Tangent bounds for a 3D quantum dot with 12 electrons (8 up, 4 down) at coupling 4

In the 3D continuum and in oscillator units, 12 electrons (8 up, 4 down) have H = Σ (pᵢ² + rᵢ²)/2 + Σ 4/rᵢⱼ, with 66 pairs. Bound the lowest energy E.

Final and intermediate bounds are rounded outwards (lower ones down, upper ones up), with their coefficients rounded in the safe direction. Gaps come from the printed bounds.

1. No repulsion. The shells hold 1, 3, 4 up and 1, 3 down, with 14 quanta in all, so E ≥ 14 + 18 = 32.

2. One tangent. 1/r is convex in r², so 1/r ≥ 3/(2d) − r²/(2d³) for any d > 0, which leaves a solvable oscillator. The sum of rᵢⱼ² is the particle number times the sum of squared distances from the centre of mass, so only the relative modes soften, to a frequency Ω. Here Ω² = 1 − 48/d³ and the constant is 396/d. Filling shells, the relative modes give at least (61/2)Ω. At and near the optimized d:
d = 3.83: Ω = √(1 − 48/3.83³) ≥ 0.3816 and E ≥ 3/2 + (61/2)·0.3816 + 396/3.83 ≥ 116.53
d = 4.8: Ω = √(1 − 48/4.8³) ≥ 0.7523 and E ≥ 3/2 + (61/2)·0.7523 + 396/4.8 ≥ 106.94

3. A tangent for each kind of pair. Take d = 3.75 for the 32 ↑↓ pairs, 3.9 for the 28 ↑↑ pairs and 3.9 for the six ↓↓ pairs.
The ↑ and ↓ clouds oscillate against each other at √(1 − 48/3.75³) ≥ 0.2996.
Within ↑ there are at least 43/2 quanta with zero-point motion, at √(1 − 32/3.9³ − 16/3.75³) ≥ 0.3964.
Within ↓ there are at least 15/2 quanta with zero-point motion, at √(1 − 16/3.9³ − 32/3.75³) ≥ 0.3513.
E ≥ 3/2 + (3/2)·0.2996 + (43/2)·0.3964 + (15/2)·0.3513 + 192/3.75 + 168/3.9 + 36/3.9 ≥ 116.61.

4. Onsager's smearing. Smear each electron over a ball of radius 0.44R, which can only lower the repulsion, and add an opposite ball of charge 12 and radius R at their centre of mass. The field's energy is positive, a ball's own is 0.6Q²/radius, and the big one's potential at a distance s is at least 12(3R² − s²)/(2R³). So Σ 1/rᵢⱼ ≥ C/R − Σ rᵢⱼ²/(2R³), with C = 1.5·12² − 0.3·12²·0.44² − 0.6·12² − 0.6·12/0.44 ≥ 104.8, where step 2 had 99.
R = 3.8: Ω = √(1 − 48/3.8³) ≥ 0.3538 and E ≥ 3/2 + (61/2)·0.3538 + 419.2/3.8 ≥ 122.60

5. A determinant. Fill the unit oscillator's orbitals, labelled by Cartesian quanta: (0,0,0) (1,0,0) (0,1,0) (0,0,1) (2,0,0) (1,1,0) (1,0,1) (0,1,1) for spin up; (0,0,0) (1,0,0) (0,1,0) (0,0,1) for spin down. The pair distribution follows from the form factors ⟨a|e^(ik·r)|b⟩, quoted without e^(−x/2), where x = k²/2. Each mode contributes the Laguerre polynomial Lₙ(y) on the diagonal, and the squared modulus (m!/n!)y^(n−m)[Lₘ^(n−m)(y)]² between m < n quanta, with y half the square of that component of k.
Averaged over directions, the square of the diagonal form factors' sum is 144 − 112x + 88x²/3 − 62x³/21 + 139x⁴/1260.
Exchange removes the sum of all squared moduli, 8 + 47x²/15 − 13x³/35 + 139x⁴/1260 (spin up) and 4 + x² (spin down).
Halving the rest, Σ⟨e^(ik·rᵢⱼ)⟩ = (66 − 56x + 12.6x² − 271x³/210)e^(−x). By Fourier transformation, xʲe^(−x) adds to ⟨rˢ⟩ the Gaussian's value times (−s/2)(1 − s/2)…(j − 1 − s/2).
In Σ⟨1/rᵢⱼ⟩ the powers of x count as 1, 1/2, 3/4, 15/8 times √(2/π), which gives (66 − 28 + 9.45 − 271/112)·√(2/π) ≤ 35.930.
No particle can lose a quantum, so the centre of mass is in its ground state, and the relative motion has the oscillator energy 14 + 33/2 = 61/2, half of it kinetic.

6. The upper bound. Stretching only the relative coordinates by t gives ⟨H⟩ ≤ 3/2 + 61/(4t²) + 61t²/4 + 143.72/t. At t = 1.74, E ≤ 135.31.

Result: 122.60 ≤ E ≤ 135.31. Relative to the trial energy's rise above step 1, 103.31, the gaps are 18.2% (one tangent), 18.1% (tangents by spin) and 12.3% (Onsager). The trial state's pairs have an rms distance of 1.74·√(12·(61/2)/66) ≈ 4.10 and a mean 1/r of 0.313, where step 2's tangent at d = 3.83 credits them with 0.242.

The smearing and the same determinant at other couplings, with gaps relative to the upper bound's rise above 32:
Coupling 0.8: 54.381 ≤ 3/2 + (61/2)·√(1 − 9.6/2.7³) + 83.84/2.7 ≤ E ≤ 3/2 + (61/4)(1.2² + 1/1.2²) + 28.744/1.2 ≤ 58.004, a gap of 13.9%
Coupling 2.4: 91.33 ≤ 3/2 + (61/2)·√(1 − 28.8/3.33³) + 251.52/3.33 ≤ E ≤ 3/2 + (61/4)(1.5² + 1/1.5²) + 86.232/1.5 ≤ 100.08, a gap of 12.9%
Coupling 6: 157.10 ≤ 3/2 + (61/2)·√(1 − 72/4.3³) + 628.8/4.3 ≤ E ≤ 3/2 + (61/4)(1.96² + 1/1.96²) + 215.58/1.96 ≤ 174.05, a gap of 11.9%
Coupling 10: 217.2 ≤ 3/2 + (61/2)·√(1 − 120/5³) + 1048/5 ≤ E ≤ 3/2 + (61/4)(2.3² + 1/2.3²) + 359.3/2.3 ≤ 241.28, a gap of 11.5%
Coupling 20: 340.8 ≤ 3/2 + (61/2)·√(1 − 240/6.25³) + 2096/6.25 ≤ E ≤ 3/2 + (61/4)(2.9² + 1/2.9²) + 718.6/2.9 ≤ 379.4, a gap of 11.1%